Masses 1, 4 and 5 with charges 1, 3 and 1 in a 2D trap, at coupling 0.2

In the 2D continuum (ħ = 1), with no exchange symmetry imposed,
H = p₁²/2 + p₂²/8 + p₃²/10 + r₁²/2 + 3r₂²/2 + r₃²/2 + 0.6/r₁₂ + 0.2/r₁₃ + 0.6/r₂₃.
Bound the lowest energy E.

Final and intermediate bounds are rounded outwards (lower ones down, upper ones up), with their coefficients rounded in the safe direction. Gaps come from the printed bounds.

1. No repulsion. Dropping the positive repulsion leaves independent oscillators, so E ≥ (1 + √3/2 + √5/5) ≥ 2.313.

2. Tangents. By convexity in r², g/r ≥ 3g/(2d) − gr²/(2d³):
d = 1.3: 0.6/r₁₂ ≥ 0.6923 − 0.274r₁₂²/2
d = 1.4: 0.2/r₁₃ ≥ 0.2142 − 0.073r₁₃²/2
d = 1.1: 0.6/r₂₃ ≥ 0.8181 − 0.451r₂₃²/2
The potential is then at least 1.7246 + Σ Kᵢⱼrᵢ·rⱼ/2, with K = [0.653, 0.274, 0.073; 0.274, 2.275, 0.451; 0.073, 0.451, 0.476].

3. A sum of squares. For symmetric B and the mass matrix M, Σ ‖(∇ⱼ + (Br)ⱼ)ψ‖²/(2mⱼ) ≥ 0 says that the kinetic energy plus r·BM⁻¹Br/2 is at least Σ Bᵢᵢ/mᵢ. B = [0.79, 0.18, 0.05; 0.18, 2.96, 0.43; 0.05, 0.43, 1.44] leaves
K − BM⁻¹B = [0.0203, −0.0057, −0.00025; −0.0057, 0.01522, −0.00004; −0.00025, −0.00004, 0.012555],
which is diagonally dominant, hence nonnegative. Dropping it, E ≥ 1.7246 + (0.79 + 2.96/4 + 1.44/5) ≥ 3.542.

4. A Gaussian trial state. In exp(−r·Cr/20), ⟨pᵢ²⟩ = Cᵢᵢ/10, and each Cartesian component has the covariance 5C⁻¹. A component of rᵢⱼ has the variance σ² = 5(C⁻¹ᵢᵢ + C⁻¹ⱼⱼ − 2C⁻¹ᵢⱼ), and ⟨1/rᵢⱼ⟩ = √(π/2)/σ. Take C = [7, 2, 1; 2, 28, 5; 1, 5, 12], whose leading minors are 7, 192, 2121, with C⁻¹ = [311, −19, −18; −19, 83, −33; −18, −33, 192]/2121.
Kinetic energy: 0.05(7 + 28/4 + 12/5) = 0.82
Trap: 5(311 + 3·83 + 192)/2121 ≤ 1.7728
Repulsion: √(212.1π)·(0.6/√432 + 0.2/√539 + 0.6/√341) ≤ 1.8063
So E ≤ 0.82 + 1.7728 + 1.8063 ≤ 4.400.

Result: 3.542 ≤ E ≤ 4.400. The gap is 41.1% of the trial energy's rise above step 1, 2.087.

Second case. With no exchange symmetry imposed,
H = p₁²/2 + p₂²/8 + p₃²/10 + r₁²/2 + 3r₂²/2 + r₃²/2 + 1.5/r₁₂ + 0.5/r₁₃ + 1.5/r₂₃.

1. No repulsion. As in the last case.

2. Tangents. By convexity in r², g/r ≥ 3g/(2d) − gr²/(2d³):
d = 1.5: 1.5/r₁₂ ≥ 1.5 − 0.445r₁₂²/2
d = 1.6: 0.5/r₁₃ ≥ 0.4687 − 0.123r₁₃²/2
d = 1.4: 1.5/r₂₃ ≥ 1.6071 − 0.547r₂₃²/2
The potential is then at least 3.5758 + Σ Kᵢⱼrᵢ·rⱼ/2, with K = [0.432, 0.445, 0.123; 0.445, 2.008, 0.547; 0.123, 0.547, 0.33].

3. A sum of squares. B = [0.63, 0.33, 0.09; 0.33, 2.7, 0.58; 0.09, 0.58, 1.08] leaves
K − BM⁻¹B = [0.006255, 0.00391, −0.00099; 0.00391, 0.00932, 0.00052; −0.00099, 0.00052, 0.00452],
which is diagonally dominant, hence nonnegative. Dropping it, E ≥ 3.5758 + (0.63 + 2.7/4 + 1.08/5) ≥ 5.096.

4. A Gaussian trial state. Take C = [6, 4, 1; 4, 26, 7; 1, 7, 9], whose leading minors are 6, 140, 996, with C⁻¹ = [185, −29, 2; −29, 53, −38; 2, −38, 140]/996.
Kinetic energy: 0.05(6 + 26/4 + 9/5) = 0.715
Trap: 5(185 + 3·53 + 140)/996 ≤ 2.4298
Repulsion: √(99.6π)·(1.5/√296 + 0.5/√321 + 1.5/√269) ≤ 3.6537
So E ≤ 0.715 + 2.4298 + 3.6537 ≤ 6.799.

Result: 5.096 ≤ E ≤ 6.799. The gap is 38.0% of the trial energy's rise above step 1, 4.486.